Stability against breakup of charges (−2, +5, −1, −2) of masses (1.5, 1, 1, 1)

Four point charges move in continuous three-dimensional space, with H = Σ pᵢ²/2mᵢ + Σᵢ<ⱼ qᵢqⱼ/rᵢⱼ and ħ = 1. Particles 1 to 4 have charges −2, +5, −1, −2 and masses 1.5, 1, 1, 1. E is the bottom of the spectrum, at zero total momentum. Labels such as 12 name groups of particles. Is there a bound state, and by how much?

All bounds are rounded outwards (lower ones down, upper ones up). Percentages come from the printed numbers and, except the first trial function's, are rounded down.

By the HVZ theorem the continuum starts at the lowest breakup into two fragments. A trial energy proves binding only against lower bounds on those. A fragment with no attraction counts as 0, and a pair with attraction −g/r and ν = 1/mᵢ + 1/mⱼ has −g²/(2ν). Triples are bounded below by a verified local energy (Barta) or by their pairs. Upper bounds come from Gaussians or from their own breakups. Rounded outwards:
12: g = 10, ν = 5/3, energy −30
23: g = 5, ν = 2, energy −6.25
24: g = 10, ν = 2, energy −25
123: [−33.244, −33.185], at least 10% below its pair 12
124: [−44.047, −43.967], at least 46% below its pair 12
234: [−28.191, −28.127], at least 12% below its pair 24

The breakups are:
fragments | their charges | energy
124 + 3 | +1, −1 | [−44.047, −43.967]
123 + 4 | +2, −2 | [−33.244, −33.185]
12 + 34 | +3, −3 | −30
234 + 1 | +2, −2 | [−28.191, −28.127]
13 + 24 | −3, +3 | −25
14 + 23 | −4, +4 | −6.25
134 + 2 | −5, +5 | 0
The lowest is 124 + 3. If the lowest breakup has oppositely charged fragments, their 1/r tail binds them. Here every breakup is of that type. So the system is bound whatever a trial function gives.

A first trial function is exp(−Σ aᵢⱼrᵢⱼ²), with a₁₂ = 8.7, a₂₃ = 0.083, a₂₄ = 4.3 and the rest zero. Its kinetic energy is (3/2)Σaν ≈ (3/2)(8.7 × 5/3 + 0.083 × 2 + 4.3 × 2) ≈ 34.9. Each ⟨1/r⟩ is √(8/(πΩ)), where Ω is the pair's resistance in a network of conductances aᵢⱼ: Ω₁₂ = 0.1149, Ω₁₃ = 12.16, Ω₁₄ = 0.3475, Ω₂₃ = 12.05, Ω₂₄ = 0.2326, Ω₃₄ = 12.28. The potential energy is −10 × 4.708 + 2 × 0.4576 + 4 × 2.707 − 5 × 0.4597 − 10 × 3.309 + 2 × 0.4554 ≈ −69.8. The total, about −34.9, is 21% short of −44.047.

Sums of such Gaussians, with every aᵢⱼ locally optimized as a random search adds terms, under a growing cap on their widths, give in ball arithmetic the upper bounds U. Margins are relative, and rounded down.
Gaussians | U | margin below −44.047 | below −43.967 (no proof) | seconds
1 | −36.3 | −17.6% | −17.5% | 0.01
3 | −42.5 | −3.52% | −3.34% | 0.05
8 | −44.0 | −0.107% | 0.0750% | 0.2
20 | −44.356 | 0.701% | 0.884% | 0.7
60 | −44.448 | 0.910% | 1.09% | 2.7
200 | −44.457 | 0.930% | 1.11% | 12

U first passes −44.047 with 20 Gaussians. The system is bound, by at least 0.410. A separate splitting of H into triples gives E ≥ −44.89, so the binding energy is at most 0.923.

In the last trial state (⟨1/r⟩ is rounded so as to raise the energy, and ⟨r⟩ is uncertified):
pairs | qᵢqⱼ | ⟨1/r⟩ | ⟨r⟩ | ⟨r⟩ of the pair alone
12 | −10 | 5.6491 | 0.269 | 0.250
13 | +2 | 0.97572 | 1.57 | –
14 | +4 | 3.1649 | 0.419 | –
23 | −5 | 1.0192 | 1.56 | 0.600
24 | −10 | 4.3813 | 0.349 | 0.300
34 | +2 | 0.93779 | 1.59 | –